Weighted clusters for the spin-1 Heisenberg model on a partly triangle-decorated deltoidal trihexagonal lattice, J = (0.2, 0.2, 1, 0.2)

Spins 1 sit on the infinite deltoidal trihexagonal lattice with an extra site joined to both ends of each bond of one kind. Its 2D cell has twelve sites (A1 to A3, B, C1, C2, D1 to D6), and B(−1,1) is B shifted by (−1,1) cells. Each cell's 24 bonds form four symmetry classes:
class 1, J₁ = 0.2: A1–B, A1–B(−1,1), A2–B, A2–B(0,1), A3–B, A3–B(−1,0) (original bonds, making a connected net)
class 2, J₂ = 0.2: A1–C1, A1–C2, A2–C1(1,0), A2–C2, A3–C1, A3–C2(0,−1) (original bonds, making a connected net)
class 3, J₃ = 1: A1–D4, A1–D6, A2–D3, A2–D5(1,0), A3–D1, A3–D2 (making three-site paths)
class 4, J₄ = 0.2: C1–D2, C1–D5, C1–D6, C2–D1(0,1), C2–D3, C2–D4 (making three-arm stars)
H = Σ J Sᵢ·Sⱼ counts each bond once, with ħ = 1. Bound the ground-state energy per site, e.

Bounds are rounded outwards (lower ones down, upper ones up). Gaps and percentages come from the printed numbers.

Let c₁, c₂, c₃, c₄ be the means of ⟨S·S⟩ over each class. Then e = 0.1 c₁ + 0.1 c₂ + 0.5 c₃ + 0.1 c₄. Adding angular momenta shows 2c₃ ≥ −3 on a two-arm star (A1, D4, D6), c₁ + 2c₃ ≥ −4 on a three-arm star (A1, B, D4, D6) and c₂ + c₃ + c₄ ≥ −3 on a triangle (A3, C1, D2). Multiplying by 0.1, 0.1 and 0.1 and summing gives e ≥ −1.0000.

Any state bounds e from above. These repeat a unit along the given cell vectors, perhaps with commuting or disjoint gates on top, so that interval arithmetic can evaluate them on the infinite lattice.
optimized unit | repeated by | e ≤
twelve unentangled spins | (1,0) (0,1) | −0.61 + 10⁻⁶
twelve spins with 24 commuting gates exp(−iθSᶻSᶻ), one a bond, in local axes | (1,0) (0,1) | −0.7934
one 9-site, one 8-site and one 7-site cluster | (1,0) (1,−2) | −0.8360
one 8-site and one 4-site cluster joined by three 3-site gates | (1,0) (0,1) | −0.8425

For Anderson's cluster bound, spread one cell's total couplings, 1.2 for c₁, 1.2 for c₂, 6 for c₃ and 1.2 for c₄, over the matching terms in a cluster, to make an operator W. Averaged over its symmetry copies, ⟨W⟩ = 12e in the ground state, so e ≥ λ/12 for its lowest eigenvalue λ. The weights can be tuned, and other terms added with weights that cancel over equivalent places, since neither changes that average. These are five of 31 clusters tried with tuned weights, each the best trade-off of bound and simplicity in its size range, except IV, picked as a weaker contrast:
I, D1 with its two neighbours and three further sites: D1, C2(0,−1), A3, D2, B, B(−1,0)
II, A1 with its six neighbours: A1, C1, C2, D4, D6, B, B(−1,1)
III, a class-1 bond with six of its ten neighbours: A1, B, A1(1,−1), B(−1,1), C1, C2, D4, D6
IV, D1 with its two neighbours and five further sites: D1, C2(0,−1), A3, C1, A1(0,−1), A2(0,−1), B, B(−1,0)
V, a class-1 bond with eight of its ten neighbours: A1, B, A1(1,−1), B(−1,1), C1, C2, A2, A3, D4, D6

The table has certified lower bounds on e, with the number of free weights in brackets. The gap is from a row's best bound to the best trial state's energy, relative to that energy's magnitude, 0.8425.
cluster | sites | bonds by class | equal weights | tuned weights | added pair terms | added four-site terms | gap | seconds
I | 6 | 2+1+2+1 | −0.8637 | −0.8581 (1) | −0.8533 (4) | −0.8532 (7) | 1.3% | 0.1
II | 7 | 2+2+2+2 | −0.8522 | none free | none free | none free | 1.2% | <0.1
III | 8 | 3+2+2+2 | −0.8880 | −0.8522 (2) | −0.8522 (8) | −0.8522 (28) | 1.2% | 0.6
IV | 8 | 4+4+1+1 | −1.1601 | −1.0233 (3) | −1.0232 (10) | −1.0230 (19) | 21% | 0.9
V | 10 | 5+4+2+2 | −0.9788 | −0.8514 (4) | −0.8513 (14) | not run | 1.0% | 34
On V, tuned weights close 93% of the gap from −0.9788 and added pair terms 0.073%. The 7 sites of II beat the 8 of IV by 0.1708.

Number the sites of II from 1 to 7. Equal weights put 0.6 for c₁ on 1–6, 1–7; 0.6 for c₂ on 1–2, 1–3; 3 for c₃ on 1–4, 1–5; 0.6 for c₄ on 2–5, 3–4. For total Sᶻ = 0, 1, 2, 3, 4, W's lowest levels are −10.2253, −10.2253, −10.1870, −10.1215, −9.9173, and no other sector goes below the least of them. Interval Cholesky factorization proves W ≥ −10.2253, so e ≥ −0.8522.

The best lower bound is the table's entry for V with added pair terms, whose certificate isn't printed. So −0.8513 ≤ e ≤ −0.8425, which is 0.2325 to 0.2413 below the unentangled state's −0.61.
uncertified mean | optimum of cluster V | best trial state | difference × coefficient in e
c₁ | −0.7498 | −0.6604 | 0.0089
c₂ | 0.7941 | 0.6600 | −0.0134
c₃ | −1.4616 | −1.4723 | −0.0054
c₄ | −1.2494 | −1.0634 | 0.0186
The last column adds up to 0.0087, which differs from cluster V's gap of 0.0088 owing to rounding.

Reusing cluster II, without added terms, at other values of J₄ gives these bounds, beside its uncertified means:
J₄ | e ≥ | c₁ | c₂ | c₃ | c₄
−0.4 | −1.0792 | −0.90 | −0.96 | −1.41 | 0.95
−0.2 | −0.9848 | −0.89 | −0.92 | −1.42 | 0.94
0 | −0.8920 | −0.87 | −0.87 | −1.44 | 0.92
0.4 | −0.9909 | −0.83 | 0.90 | −1.41 | −1.45
0.6 | −1.1412 | −0.91 | 0.91 | −1.35 | −1.55
1 | −1.4642 | −1.06 | 0.90 | −1.22 | −1.67
Used as a trial state at another J₄, the original ground state has energy e + (0.5 c₄)(J₄ − 0.2), which can't be below that row's bound. Since e ≤ −0.8425, J₄ = 0.4 gives c₄ ≥ (−0.9909 + 0.8425)/0.1 ≥ −1.484 and J₄ = 0 gives c₄ ≤ (−0.8920 + 0.8425)/(−0.1) ≤ 0.495.